Magnetization steps of spins 3/2 on a 9-site fragment of the square lattice

All 9 sites have spin s = 3/2. H = Σ J Sᵢ·Sⱼ over 10 bonds:
J = 1 on 1–3, 2–3, 3–4, 3–5, 4–6, 5–6, 6–7, 6–8, 7–9, 8–9
Bound the lowest energy E(S) of each total spin. With M the total Sᶻ, which M are provably the ground state's in H − hM?

Bounds on E(S) are rounded outwards (lower ones down, upper ones up), and the largest ε is rounded up. Gaps, steps and percentages come from the printed numbers.

The polarized state has E(27/2) = 10×2.25 = 22.5. A magnon Σ uᵢS⁻ᵢ lowers this by ε if εuᵢ = Σⱼ J sⱼ(uᵢ − uⱼ). Here Σⱼ J sⱼ is 1.5 on {1,2}, 6 on {3,6} and 3 on {4,5,7,8,9}, which leads to ε(ε − 3/2)(ε − 3)²(ε − 9/2)(ε² − 9ε + 9/2)(ε² − 9ε + 27/2) = 0. The largest ε is the top root of ε² − 9ε + 9/2, just under 8.4687. With each spin split into 2s spins 1/2, magnons are bosons whose hard cores and SᶻSᶻ repulsion (J > 0) only raise the energy, so E(27/2 − k) ≥ 22.5 − 8.4687k, and ε is the saturation field.

For S = 11/2, split H − 2.1M into solvable pieces, whose minima add up to a lower bound. S(A) sums the spins on the sites A, and a ⊗ b → c gives the sizes of two spins and of their sum. M′ is a piece's own M:
  0.25 S₃·S(1,2,4) − M′ is least at 3/2 ⊗ 9/2 → 3: 0.25×(−8.25) − 1×3 = −5.0625; likewise S₃·S(1,2,5)
  0.15 S₃·S(1,4,5) is least at 3/2 ⊗ 9/2 → 3: 0.15×(−8.25) = −1.2375; likewise S₃·S(2,4,5)
  0.35 S₃·S(1,2,4,5) is least at 3/2 ⊗ 6 → 9/2: 0.35×(−10.5) = −3.675
  0.4 S₆·S(4,5) − M′ is least at 3/2 ⊗ 3 → 3/2: 0.4×(−6) − 1×(3/2) = −3.9
  0.5 S₆·S(4,5,7,8) is least at 3/2 ⊗ 6 → 9/2: 0.5×(−10.5) = −5.25
  0.5 S₉·S(7,8) − 1.1M′ is least at 3/2 ⊗ 3 → 3/2: 0.5×(−6) − 1.1×(3/2) = −4.65
  0.1 S(3,6)·S(4,5) − 0.1M′ is least at 3 ⊗ 3 → 0: 0.1×(−12) − 0.1×0 = −1.2
  0.5 S(6,9)·S(7,8) − M′ is least at 3 ⊗ 3 → 1: 0.5×(−11) − 1×1 = −6.5
Bonds in several pieces get their full J: 0.35 + 2×0.25 + 0.15 = 1 on 1–3; 0.35 + 0.25 + 2×0.15 + 0.1 = 1 on 3–4; 0.5 + 0.4 + 0.1 = 1 on 4–6; 2×0.5 = 1 on 6–7, 7–9 (and bonds equivalent by symmetry). The pieces' fields total 2×1 = 2 on 1, 2; 2×1 + 0.1 = 2.1 on 3, 4, 5, 6; 1.1 + 1 = 2.1 on 7, 8, 9. The field missing on single spins costs at most 2×0.1×(3/2) = 0.3. The sum is −2×5.0625 − 2×1.2375 − 3.675 − 3.9 − 5.25 − 4.65 − 1.2 − 6.5 − 0.3 = −38.075, so at M = S, E(S) ≥ −38.075 + 2.1S.

A moment bound minimizes ⟨H⟩ requiring only ⟨O†O⟩ ≥ 0 for spin polynomials O of a given degree (at degree 3, scalars and vectors on connected sites), and that S² acts as S(S+1) in the moments used. From degree 2 it also uses two facts about a sector's lowest state: ⟨[H, Sᵢ·Sⱼ×Sₖ]⟩ = 0, and ⟨[O, [H, O]]⟩ ≥ 0 for O = Σ c Sᵢ·Sⱼ. At S = 11/2 the sizes are 18 (<0.1 s), 237 (0.2 s) and 612 (0.5 s) moments. Certified bounds on E(S), with the pieces retuned for each S:
S | multiplets | magnons ≥ | pieces ≥ | degree 1 ≥ | degree 2 ≥ | degree 3 ≥ | trial ≤
25/2 | 8 | 14.031 | 13.500 | −3.247 | 13.931 | 14.031 | 14.032
23/2 | 36 | 5.562 | 5.045 | −10.408 | 6.160 | 6.305 | 6.318
21/2 | 120 | −2.907 | −2.208 | −16.854 | −0.851 | −0.684 | −0.658
19/2 | 321 | −11.375 | −8.834 | −22.571 | −7.134 | −6.961 | −6.928
17/2 | 720 | −19.844 | −14.853 | −27.505 | −12.710 | −12.544 | −12.498
15/2 | 1392 | −28.313 | −20.078 | −31.574 | −17.570 | −17.423 | −17.389
13/2 | 2352 | −36.781 | −24.172 | −34.763 | −21.506 | −21.400 | −21.382
11/2 | 3501 | −45.250 | −26.495 | −37.163 | −24.473 | −24.404 | −24.394
9/2 | 4600 | −53.719 | −27.000 | −36.291 | −26.541 | −26.524 | −26.521
7/2 | 5300 | −62.187 | −27.000 | −34.758 | −25.500 | −25.441 | −25.426
5/2 | 5256 | −70.656 | −27.000 | −33.138 | −24.357 | −24.263 | −24.239
3/2 | 4269 | −79.125 | −27.000 | −31.422 | −23.122 | −22.992 | −22.964
1/2 | 2400 | −87.594 | −27.000 | −29.550 | −21.807 | −21.656 | −21.632

Relative to the spectrum's width, about 22.5 + 26.521 = 49.021, the worst gaps to the trial energies are 135% for magnons (at S = 1/2), 11% for pieces (at S = 1/2), 35% for degree 1 (at S = 25/2), 0.43% for degree 2 (at S = 17/2) and 0.094% for degree 3 (at S = 17/2).

M = S is lowest wherever its trial energy − hS is below the lower bound − hS′ of every other spin S′. That proves these steps below saturation:
  M = 9/2 between h = 0 and −24.404 + 26.521 = 2.117
  M = 11/2 between h = −24.394 + 26.524 = 2.13 and −21.4 + 24.394 = 2.994
  M = 13/2 between h = −21.382 + 24.404 = 3.022 and −17.423 + 21.382 = 3.959
  M = 15/2 between h = −17.389 + 21.4 = 4.011 and −12.544 + 17.389 = 4.845
  M = 17/2 between h = −12.498 + 17.423 = 4.925 and −6.961 + 12.498 = 5.537
  M = 19/2 between h = −6.928 + 12.544 = 5.616 and −0.684 + 6.928 = 6.244
  M = 21/2 between h = −0.658 + 6.961 = 6.303 and 6.305 + 0.658 = 6.963
  M = 23/2 between h = 6.318 + 0.684 = 7.002 and 14.031 − 6.318 = 7.713
  M = 25/2 between h = 14.032 − 6.305 = 7.727 and 22.5 − 14.032 = 8.468
The widest of these, at 1/3 of the full M, spans 25% of the saturation field. With the upper and lower bounds swapped, the same test shows that S = 1/2, 3/2, 5/2 and 7/2 are never lowest at any h ≥ 0. The graph is bipartite, so Lieb–Mattis gives S = 9/2 at h = 0 without any numerics.